Which solvable potential comes closest to a cored Dehnen halo?

In the continuum in three dimensions, H = −½∇² + V(r) (ħ = 1, unit mass), with V(r) = −0.5(1 + 2r)/(1 + r)². With n radial nodes, bound the levels (n = 0, ℓ = 3), (n = 2, ℓ = 1), (n = 0, ℓ = 4) and (n = 2, ℓ = 3) by pointwise comparison with solvable potentials. Errors, in brackets, are relative to the binding energy.

Bounds are rounded outwards (lower ones down, upper ones up). Errors and the gap come from the printed numbers.

Let U be V plus the centrifugal term. If U − W ≥ c everywhere, min–max puts each level above c plus W's level, and U − W ≤ c puts it below. Each c is proved in interval arithmetic, for rounded parameters. Only some of the forms tried are listed. On each side the last is the best, leaving aside any that barely improves on a simpler one. Errors are measured from the middle of the node count's interval.

For n = 0, ℓ = 3, U = −0.5(1 + 2r)/(1 + r)² + 6/r², and a validated node count gives −0.0261438 < E < −0.0261437.
- The Coulomb form, W = ½[s(s − 1)/r² − b/r], has the level ½[−b²/(2n + 2s)²]. With s = 4 and b = 1.71: W = 6/r² − 0.855/r and U − W ≥ −0.003752, tightest at r ≈ 19. Adding ½[−(1.71/8)²] ≈ −0.022845 gives E ≥ −0.02660 (1.7%).
- The Pöschl–Teller form, W = ½[α²s(s − 1)/sinh²(αr) − α²b(b + 1) sech²(αr)], has the level ½[−α²(b − s − 2n)²] if b > s + 2n. With α = 0.053, s = 2.93 and b = 5.05: W = 0.00794230705/sinh²(0.053r) − 0.04291098625 sech²(0.053r) and U − W ≥ −0.020142, tightest at r ≈ 12 and 25. Adding ½[−(0.053·2.12)²] ≈ −0.006312 gives E ≥ −0.02646 (1.2%).
- From below, the search found no gain from moving s away from 4 in the Coulomb form.
- Pöschl–Teller, with α = 0.037, s = 4 and b = 9.83: W = 0.008214/sinh²(0.037r) − 0.07287111705 sech²(0.037r) and U − W ≤ 0.00003, tightest at r ≈ 21 and ∞. Adding ½[−(0.037·5.83)²] ≈ −0.02327 gives E ≤ −0.0232 (11%).
- Kratzer, with s = 4.35 and b = 1.99: W = 7.28625/r² − 0.995/r and U − W ≤ 0.0000703, tightest at r ≈ 15. Adding ½[−(1.99/8.7)²] ≈ −0.0261600 gives E ≤ −0.026089 (0.21%).
- The trigonometric Rosen–Morse form, W = ½[s(s − 1)α²/sin²(αr) − bα cot(αr)], has the level ½[−b²/(2n + 2s)² + α²(n + s)²] inside a wall at π/α. With α = 0.0067, s = 4.31 and b = 1.94: W = 0.0003202026145/sin²(0.0067r) − 0.006499 cot(0.0067r) and U − W ≤ −0.001205, tightest at r ≈ 27. Adding ½[0.028877² − (1.94/8.62)²] ≈ −0.0249086 gives E ≤ −0.026113 (0.12%).
The gap is 1.3%. This is how far the two best curves lie from U:
r | 9.6 | 14 | 20 | 28 | 37
probability inside r | 2% | 14% | 47% | 84% | 98%
Pöschl–Teller, below | 0.000664 | 0.000124 | 0.000156 | 0.000074 | 0.001169
trigonometric Rosen–Morse, above | 0.000184 | 0.000045 | 0.000011 | 4×10⁻⁷ | 0.000023

For n = 2, ℓ = 1, U = −0.5(1 + 2r)/(1 + r)² + 1/r², and a validated node count gives −0.023252 < E < −0.023251.
- Pöschl–Teller, with α = 0.07, s = 1.24 and b = 6.24: W = 0.00072912/sinh²(0.07r) − 0.11068512 sech²(0.07r) and U − W ≥ −0.02427, tightest at r ≈ 3.8 and 29. Adding ½[−(0.07·1)²] ≈ −0.00245 gives E ≥ −0.0268 (15%).
- Coulomb, with s = 2 and b = 1.71: W = 1/r² − 0.855/r and U − W ≥ −0.00376, tightest at r ≈ 19. Adding ½[−(1.71/8)²] ≈ −0.022845 gives E ≥ −0.0267 (15%).
- Pöschl–Teller, with α = 0.023, s = 2 and b = 13.1: W = 0.000529/sinh²(0.023r) − 0.048855795 sech²(0.023r) and U − W ≤ 0, tightest at r ≈ 33 and ∞. Adding ½[−(0.023·7.1)²] ≈ −0.01333 gives E ≤ −0.0133 (43%).
- Kratzer, with s = 2.64 and b = 1.97: W = 2.1648/r² − 0.985/r and U − W ≤ 0.000077, tightest at r ≈ 9.7 and ∞. Adding ½[−(1.97/9.28)²] ≈ −0.022532 gives E ≤ −0.02245 (3.4%).
- Trigonometric Rosen–Morse, with α = 0.013, s = 2.47 and b = 1.81: W = 0.00030681105/sin²(0.013r) − 0.011765 cot(0.013r) and U − W ≤ −0.004113, tightest at r ≈ 33. Adding ½[0.05811² − (1.81/8.94)²] ≈ −0.0188068 gives E ≤ −0.02291 (1.5%).

For n = 0, ℓ = 4, U = −0.5(1 + 2r)/(1 + r)² + 10/r², and a validated node count gives −0.0177688 < E < −0.0177687.
- Coulomb, with s = 5 and b = 1.8: W = 10/r² − 0.9/r and U − W ≥ −0.001746, tightest at r ≈ 28. Adding ½[−(1.8/10)²] ≈ −0.016200 gives E ≥ −0.01795 (1.0%).
- Pöschl–Teller, with α = 0.036, s = 3.58 and b = 6.13: W = 0.0059851872/sinh²(0.036r) − 0.0283220712 sech²(0.036r) and U − W ≥ −0.0137, tightest at r ≈ 19 and 35. Adding ½[−(0.036·2.55)²] ≈ −0.004214 gives E ≥ −0.01792 (0.85%).
- The oscillator form, W = ½[s(s − 1)/r² + b²r²], has the level ½[b(4n + 2s + 1)]. With s = 5 and b = 0.00495: W = 10/r² + 0.00001225125r² and U − W ≤ −0.04231, tightest at r ≈ 34. Adding ½[0.00495·11] ≈ 0.02723 gives E ≤ −0.0150 (16%).
- Pöschl–Teller, with α = 0.026, s = 5 and b = 11.9: W = 0.00676/sinh²(0.026r) − 0.05188638 sech²(0.026r) and U − W ≤ 0.00006, tightest at r ≈ 30 and ∞. Adding ½[−(0.026·6.9)²] ≈ −0.01609 gives E ≤ −0.0160 (10%).
- Kratzer, with s = 5.3 and b = 2: W = 11.395/r² − 1/r and U − W ≤ 0.000047, tightest at r ≈ 27. Adding ½[−(2/10.6)²] ≈ −0.0177999 gives E ≤ −0.017752 (0.094%).

For n = 2, ℓ = 3, U = −0.5(1 + 2r)/(1 + r)² + 6/r², and a validated node count gives −0.0123082 < E < −0.0123081.
- Pöschl–Teller, with α = 0.031, s = 2.43 and b = 8.32: W = 0.00166968945/sinh²(0.031r) − 0.0372591232 sech²(0.031r) and U − W ≥ −0.011347, tightest at r ≈ 13 and 57. Adding ½[−(0.031·1.89)²] ≈ −0.001716 gives E ≥ −0.01307 (6.2%).
- Coulomb, with s = 4 and b = 1.85: W = 6/r² − 0.925/r and U − W ≥ −0.000971, tightest at r ≈ 38. Adding ½[−(1.85/12)²] ≈ −0.011884 gives E ≥ −0.01286 (4.5%).
- Pöschl–Teller, with α = 0.013, s = 4 and b = 17.7: W = 0.001014/sinh²(0.013r) − 0.027968655 sech²(0.013r) and U − W ≤ 0.00011, tightest at r ≈ 59 and ∞. Adding ½[−(0.013·9.7)²] ≈ −0.00795 gives E ≤ −0.0078 (37%).
- Kratzer, with s = 4.36 and b = 1.99: W = 7.3248/r² − 0.995/r and U − W ≤ 0, tightest at r = ∞. Adding ½[−(1.99/12.72)²] ≈ −0.0122378 gives E ≤ −0.012237 (0.58%).
- Trigonometric Rosen–Morse, with α = 0.0028, s = 4.32 and b = 1.96: W = 0.000056222208/sin²(0.0028r) − 0.002744 cot(0.0028r) and U − W ≤ −0.0004226, tightest at r ≈ 66. Adding ½[0.017696² − (1.96/12.64)²] ≈ −0.0118657 gives E ≤ −0.012288 (0.16%).

By these comparisons, the step from (n = 0, ℓ = 3) up to (n = 2, ℓ = 1) is between −0.0006 and 0.0036, which leaves their order open.